A local average in the repulsive lattice gas on the bilayer Lieb lattice

The infinite bilayer Lieb lattice has sites A to F in each cell (x,y). The bonds are A–B, A–C, A–C(−1,0), A–E, A–E(0,−1), B–D, B–D(−1,0), B–F, B–F(0,−1), C–D, E–F and their translates, where a bare letter means cell 0. Each site holds n = 0 or 1 particles. The Boltzmann weight has a factor (1/4)^(nᵢnⱼ) for each bond and 3^nᵢ for each site. Bound ⟨nᵢ⟩ on site E, averaged over the lattice's symmetries, in any periodic Gibbs state.

Bounds are rounded outwards (lower ones down, upper ones up), and the gaps between them come from the printed numbers.

Averaging over lattice symmetries keeps a state Gibbs. In a Gibbs state any finite set of free sites has Boltzmann probabilities given its boundary (the Dobrushin–Lanford–Ruelle equations), but the boundary's distribution is unknown. So any quantity's average lies between its least and greatest conditional mean, and terms that average to zero by symmetry may be added to it first. The tables give these conditional means, with one boundary state for each distinct row of means, and in each ⟨X⟩ is the wanted average.

Let site 0 = C be free, with the boundary 1 = A, 2 = A(1,0), 3 = D. Take X = n₀ and Y = n₃. By symmetry ⟨X⟩ = ⟨Y⟩.
boundary | odds 0:1 | X | Y | X − (1/9)(X − Y) | X − (1/4)(X − Y)
000 | 1:3 | 3/4 | 0 | 0.667 | 0.563
001 | 4:3 | 3/7 | 1 | 0.492 | 4/7
010 | 4:3 | 3/7 | 0 | 0.381 | 0.321
011 | 16:3 | 3/19 | 1 | 0.251 | 0.368
110 | 16:3 | 3/19 | 0 | 8/57 | 0.118
111 | 64:3 | 3/67 | 1 | 0.151 | 0.284
X − (1/9)(X − Y) is least at 110, so ⟨X⟩ ≥ 8/57. X − (1/4)(X − Y) is greatest at 001, so ⟨X⟩ ≤ 4/7.

Let sites 0 = C(−1,0) and 1 = A be free, with the boundary 2 = A(−1,0), 3 = D(−1,0), 4 = B, 5 = C, 6 = E, 7 = E(0,−1). Take X = n₀, Y = n₃, V = n₀n₁ and W = n₀n₂. By symmetry ⟨X⟩ = ⟨Y⟩ and ⟨V⟩ = ⟨W⟩.
boundary | odds 00:01:10:11 | X | Y | V | W | X − (1/5)(X − Y) − (2/3)(V − W) | X − (6/25)(X − Y) − (4/7)(V − W)
000000 | 4:12:12:9 | 21/37 | 0 | 9/37 | 0 | 0.292 | 0.292
000001 | 16:12:48:9 | 57/85 | 0 | 9/85 | 0 | 0.466 | 0.449
000011 | 64:12:192:9 | 201/277 | 0 | 9/277 | 0 | 0.559 | 0.533
000111 | 256:12:768:9 | 0.7435 | 0 | 9/1045 | 0 | 0.589 | 0.560
001111 | 1024:12:3072:9 | 0.7483605 | 0 | 9/4117 | 0 | 0.597 | 0.567505
010000 | 16:48:12:9 | 21/85 | 1 | 9/85 | 0 | 0.327 | 0.367
010001 | 64:48:48:9 | 57/169 | 1 | 9/169 | 0 | 0.434 | 0.466
010011 | 256:48:192:9 | 201/505 | 1 | 9/505 | 0 | 0.507 | 0.532
010111 | 1024:48:768:9 | 0.4202 | 1 | 9/1849 | 0 | 0.533 | 0.557
011111 | 4096:48:3072:9 | 0.426 | 1 | 9/7225 | 0 | 0.540 | 0.563
100000 | 16:48:12:9 | 21/85 | 0 | 9/85 | 21/85 | 0.292 | 0.268
100001 | 64:48:48:9 | 57/169 | 0 | 9/169 | 57/169 | 0.459 | 0.419
100011 | 256:48:192:9 | 201/505 | 0 | 9/505 | 201/505 | 0.572 | 0.520
100111 | 1024:48:768:9 | 0.4202 | 0 | 9/1849 | 0.4202 | 0.613 | 0.557
101111 | 4096:48:3072:9 | 0.4264 | 0 | 9/7225 | 0.4264 | 0.625 | 0.567
110000 | 64:192:12:9 | 21/277 | 1 | 9/277 | 21/277 | 401/1385 | 0.322
110001 | 256:192:48:9 | 57/505 | 1 | 9/505 | 57/505 | 0.354 | 0.380
110011 | 1024:192:192:9 | 0.142 | 1 | 9/1417 | 0.142 | 0.404 | 0.425
110111 | 4096:192:768:9 | 0.1534 | 1 | 9/5065 | 0.1534 | 0.424 | 0.443
111111 | 16384:192:3072:9 | 0.1567 | 1 | 9/19657 | 0.1567 | 0.430 | 0.448
X − (1/5)(X − Y) − (2/3)(V − W) is least at 110000, so ⟨X⟩ ≥ 401/1385. X − (6/25)(X − Y) − (4/7)(V − W) is greatest at 001111, so ⟨X⟩ ≤ 0.5676.

Let sites 0 = C(−1,0), 1 = D(−1,0) and 2 = A be free, with the boundary 3 = A(−1,0), 4 = B(−1,0), 5 = B, 6 = C, 7 = E, 8 = E(0,−1). Take X = n₀, Y = n₁, V = n₀n₂ and W = n₀n₃. By symmetry ⟨X⟩ = ⟨Y⟩ and ⟨V⟩ = ⟨W⟩.
boundary | X | Y | V | W | X − (9/19)(X − Y) − (4/11)(V − W) | X − (1/3)(X − Y) − (1/2)(V − W)
000000 | 147/403 | 255/403 | 63/403 | 0 | 0.435 | 0.376
000001 | 57/121 | 507/847 | 9/121 | 0 | 0.504 | 0.476
000011 | 0.536 | 0.578 | 63/2623 | 0 | 0.547 | 0.538
000111 | 0.55917 | 0.57027 | 63/9727 | 0 | 0.562 | 0.55963
001000 | 0.580 | 0.272 | 0.092 | 0 | 0.401 | 0.431
001001 | 201/313 | 0.255 | 9/313 | 0 | 0.448 | 0.499
001011 | 0.663 | 0.249 | 0.008 | 0 | 0.464 | 0.521
001111 | 0.66866 | 0.24758 | 0.00195 | 0 | 0.468 | 0.527
010000 | 57/121 | 255/847 | 171/847 | 0 | 0.317 | 0.313
011000 | 201/313 | 0.08525 | 0.10140 | 0 | 0.341 | 0.406
011001 | 0.6998 | 0.0787 | 0.0313 | 0 | 0.394 | 0.477
011011 | 0.719 | 0.077 | 9/1081 | 0 | 0.412 | 0.501
011111 | 0.724 | 0.076 | 0.002 | 0 | 0.416 | 0.507
100000 | 0.1255 | 0.7096 | 63/1171 | 0.1255 | 0.428 | 0.356
100001 | 57/313 | 0.6915 | 9/313 | 57/313 | 0.479 | 0.429
100011 | 0.2244 | 0.6779 | 63/6271 | 0.2244 | 0.517 | 0.483
100111 | 0.241 | 0.673 | 0.003 | 0.241 | 0.532 | 0.504
101000 | 0.257 | 0.359 | 0.041 | 0.257 | 0.384 | 0.399
101001 | 201/649 | 0.345 | 9/649 | 201/649 | 0.434 | 0.469
101011 | 0.330 | 0.339 | 0.004 | 0.330 | 0.453 | 0.496
101111 | 0.335 | 0.338 | 0.001 | 0.335 | 0.458 | 0.503
110000 | 57/313 | 0.37928 | 0.07805 | 57/313 | 0.3133 | 0.300
111000 | 201/649 | 0.123 | 0.049 | 201/649 | 0.316 | 0.378
111001 | 0.368 | 0.116 | 0.016 | 0.368 | 0.377 | 0.460
111011 | 0.390 | 0.114 | 9/1993 | 0.390 | 0.399 | 0.491
111111 | 0.396 | 0.113 | 0.001 | 0.396 | 0.406 | 0.499
X − (9/19)(X − Y) − (4/11)(V − W) is least at 110000, so ⟨X⟩ ≥ 0.3133. X − (1/3)(X − Y) − (1/2)(V − W) is greatest at 000111, so ⟨X⟩ ≤ 0.5597.

Using every such identity gives a linear program for the boundary states' probabilities. Each row below adds one set of free sites, which replaces any that it contains. Gaps are relative to |⟨nᵢ⟩|, which is 0.469 at the last row's midpoint.
region added | unknowns | ⟨nᵢ⟩ ≥ | ⟨nᵢ⟩ ≤ | gap | time
each single site | 18 | 0.427 | 0.496 | 15% | 0.01 s
C, D | 19 | 0.443 | 0.490 | 10% | <0.01 s
C(−1,0), A | 55 | 0.459 | 0.482 | 4.9% | 0.02 s
A, B | 89 | 0.461 | 0.482 | 4.5% | 0.03 s
C(−1,0), D(−1,0), A | 82 | 0.462 | 0.475 | 2.8% | 0.02 s
C(−1,0), A, C | 142 | 0.4647 | 0.4736 | 1.9% | 0.06 s
C(−1,0), D(−1,0), A, C | 130 | 0.4653 | 0.4728 | 1.6% | 0.04 s
C(−1,0), D(−1,0), A, C, D | 94 | 0.4653 | 0.4724 | 1.5% | 0.03 s
E(0,−1), C(−1,0), D(−1,0), A, C, D | 194 | 0.4671 | 0.4708 | 0.79% | 0.2 s
E(0,−1), F(0,−1), C(−1,0), D(−1,0), A, C, D | 194 | 0.4671 | 0.4708 | 0.79% | 0.3 s

In row 9, the range is [0.1379, 0.7202] from one region and its own symmetries alone, [0.4472, 0.4870] with identities between single sites and [0.4665, 0.4714] with those between pairs. With the weight (1/4)^(nᵢnⱼ) changed to w^(nᵢnⱼ), row 9 gives [0.4124, 0.4168] at w = 1/10, [0.4367, 0.4417] at w = 1/6, [0.5179, 0.5195] at w = 2/5 and [0.5856, 0.5859] at w = 3/5.